Ground-state positivity for ten Pauli strings on five qubits

Each site has a spin ½ with Pauli matrices X, Y, Z, and a string is a product of these. Without a trial state, bound ⟨O⟩ from below in every ground state, for
  (a) H = Z₁ + X₁X₂ + 2X₁Z₅ + 4X₂Z₃ + X₂Z₅ − 4Y₃X₄ + 2X₃Z₅ + 4Y₁Z₂Z₃ − X₁X₂Y₅ + 4Y₁X₄Z₅
    O = Y₃X₄
  (b) H = −3Z₁ + 3X₁X₂ + 4X₁Z₅ + 2X₂Z₃ − 2X₂Z₅ − 2Y₃X₄ + 2X₃Z₅ − 2Y₁Z₂Z₃ + 2X₁X₂Y₅ + 2Y₁X₄Z₅
    O = −X₁X₂Y₅
  (c) H = 3Z₁ − 2X₁X₂ + 2X₁Z₅ − X₂Z₃ + 3X₂Z₅ − 3Y₃X₄ + 2X₃Z₅ − 2Y₁Z₂Z₃ − X₁X₂Y₅ − Y₁X₄Z₅
    O = X₂Z₃

Lower bounds are rounded down. Percentages come from the rounded numbers as printed.

(a) No operator A can lower a ground state's energy E₀, so ⟨A†[H, A]⟩ = ⟨A†(H − E₀)A⟩ ≥ 0. Write Re for the Hermitian part. Squares have nonnegative means in any state. A commutator with H has mean 0 in any eigenstate. Take
  A₁ = 4X₃ − 3iZ₃X₄ − 4iX₂Y₃
    [H, A₁] = 32iX₂Y₃ − 56X₃ + 32iZ₃X₄ − 12Y₃X₄Z₅ + 16X₂Z₃Z₅ + 32iY₁Z₂Y₃
    Re(A₁†[H, A₁]) = −448 − 352X₂Z₃ + 296Y₃X₄ − 100X₃Z₅ − 128Y₁Z₂Z₃
  A₂ = 4 − 8Y₃X₄ − 5iX₂X₃X₄ + 3iZ₃X₄Z₅ − 4iY₁Z₂X₃X₄
    A₂†A₂ = 130 − 64Y₃X₄ + 80X₂Z₃ + 48X₃Z₅ + 64Y₁Z₂Z₃
  i[H, X₂X₃X₄]/2 = −4Y₃X₄ − 4X₂Z₃, whose mean is 0
  i[H, Z₃X₄Z₅]/2 = 4X₃Z₅ + 2Y₃X₄ + X₁X₂Z₃X₄X₅, whose mean is 0
Let W = Re(A₁†[H, A₁]) + 2A₂†A₂ − 48(i[H, X₂X₃X₄]/2) + (i[H, Z₃X₄Z₅]/2), and compare it with O term by term:
operator | coefficient in W | in 362·O
Y₃X₄ | 296 + 2·(−64) − 48·(−4) + 2 = 362 | 362
X₂Z₃ | −352 + 2·80 − 48·(−4) = 0 | 0
X₃Z₅ | −100 + 2·48 + 4 = 0 | 0
Y₁Z₂Z₃ | −128 + 2·64 = 0 | 0
X₁X₂Z₃X₄X₅ | 1 | 0
1 | −448 + 2·130 = −188 | 0
So 362·O = W + 188 − X₁X₂Z₃X₄X₅. As ⟨W⟩ ≥ 0 and no string's mean exceeds 1 in size, ⟨O⟩ ≥ (188 − 1)/362 = 187/362 ≥ 0.5165.

Numerically (uncertified) the least mean is 0.564, of which the bound proves 92%.

(b) Take
  A₁ = 4Z₅ − iX₁X₂X₅
    [H, A₁] = −6Y₁X₂X₅ + 8X₂Y₅ − 4X₁Y₅ + 4X₁X₂X₃Y₅ + 16iX₁X₂X₅ − 4Z₅
    Re(A₁†[H, A₁]) = −32 + 6Z₁ − 8X₁Z₅ + 4X₂Z₅ − 4X₃Z₅ − 68X₁X₂Y₅
  A₂ = 5Y₁ − 2iZ₁X₂Y₅ − 3iX₁ − 4iZ₁Z₅
    A₂†A₂ = 54 + 20X₁X₂Y₅ − 30Z₁ + 40X₁Z₅
Let W = 5Re(A₁†[H, A₁]) + A₂†A₂:
operator | in W | in 320·O
X₁X₂Y₅ | 5·(−68) + 20 = −320 | −320
Z₁ | 5·6 − 30 = 0 | 0
X₁Z₅ | 5·(−8) + 40 = 0 | 0
X₂Z₅ | 5·4 = 20 | 0
X₃Z₅ | 5·(−4) = −20 | 0
1 | 5·(−32) + 54 = −106 | 0
So 320·O = W + 106 − 20X₂Z₅ + 20X₃Z₅. Thus ⟨O⟩ ≥ (106 − 20 − 20)/320 = 33/160 ≥ 0.2062.

Numerically the least mean is 0.382, of which the bound proves 54%.

(c) Take
  A₁ = X₃ − iZ₃X₄
    [H, A₁] = −2iX₂Y₃ + 6iZ₃X₄ − 6X₃ − 4Y₃X₄Z₅ − 4iY₁Z₂Y₃
    Re(A₁†[H, A₁]) = −12 + 12Y₃X₄ + 2X₂Z₃ − 4X₃Z₅ + 4Y₁Z₂Z₃
  A₂ = 4 − X₂Z₃ − 2Y₃X₄ + 2X₃Z₅ − 2Y₁Z₂Z₃
    A₂² = 29 − 8X₂Z₃ − 16Y₃X₄ + 16X₃Z₅ − 16Y₁Z₂Z₃
  i[H, X₂X₃X₄]/2 = Y₃X₄ − 3X₂Z₃, whose mean is 0
Let W = 4Re(A₁†[H, A₁]) + A₂² − 32(i[H, X₂X₃X₄]/2):
operator | in W | in 96·O
X₂Z₃ | 4·2 − 8 − 32·(−3) = 96 | 96
Y₃X₄ | 4·12 − 16 − 32 = 0 | 0
X₃Z₅ | 4·(−4) + 16 = 0 | 0
Y₁Z₂Z₃ | 4·4 − 16 = 0 | 0
1 | 4·(−12) + 29 = −19 | 0
So 96·O = W + 19. As ⟨W⟩ ≥ 0, ⟨O⟩ ≥ 19/96 ≥ 0.1979.

Numerically the least mean is 0.252, of which the bound proves 79%.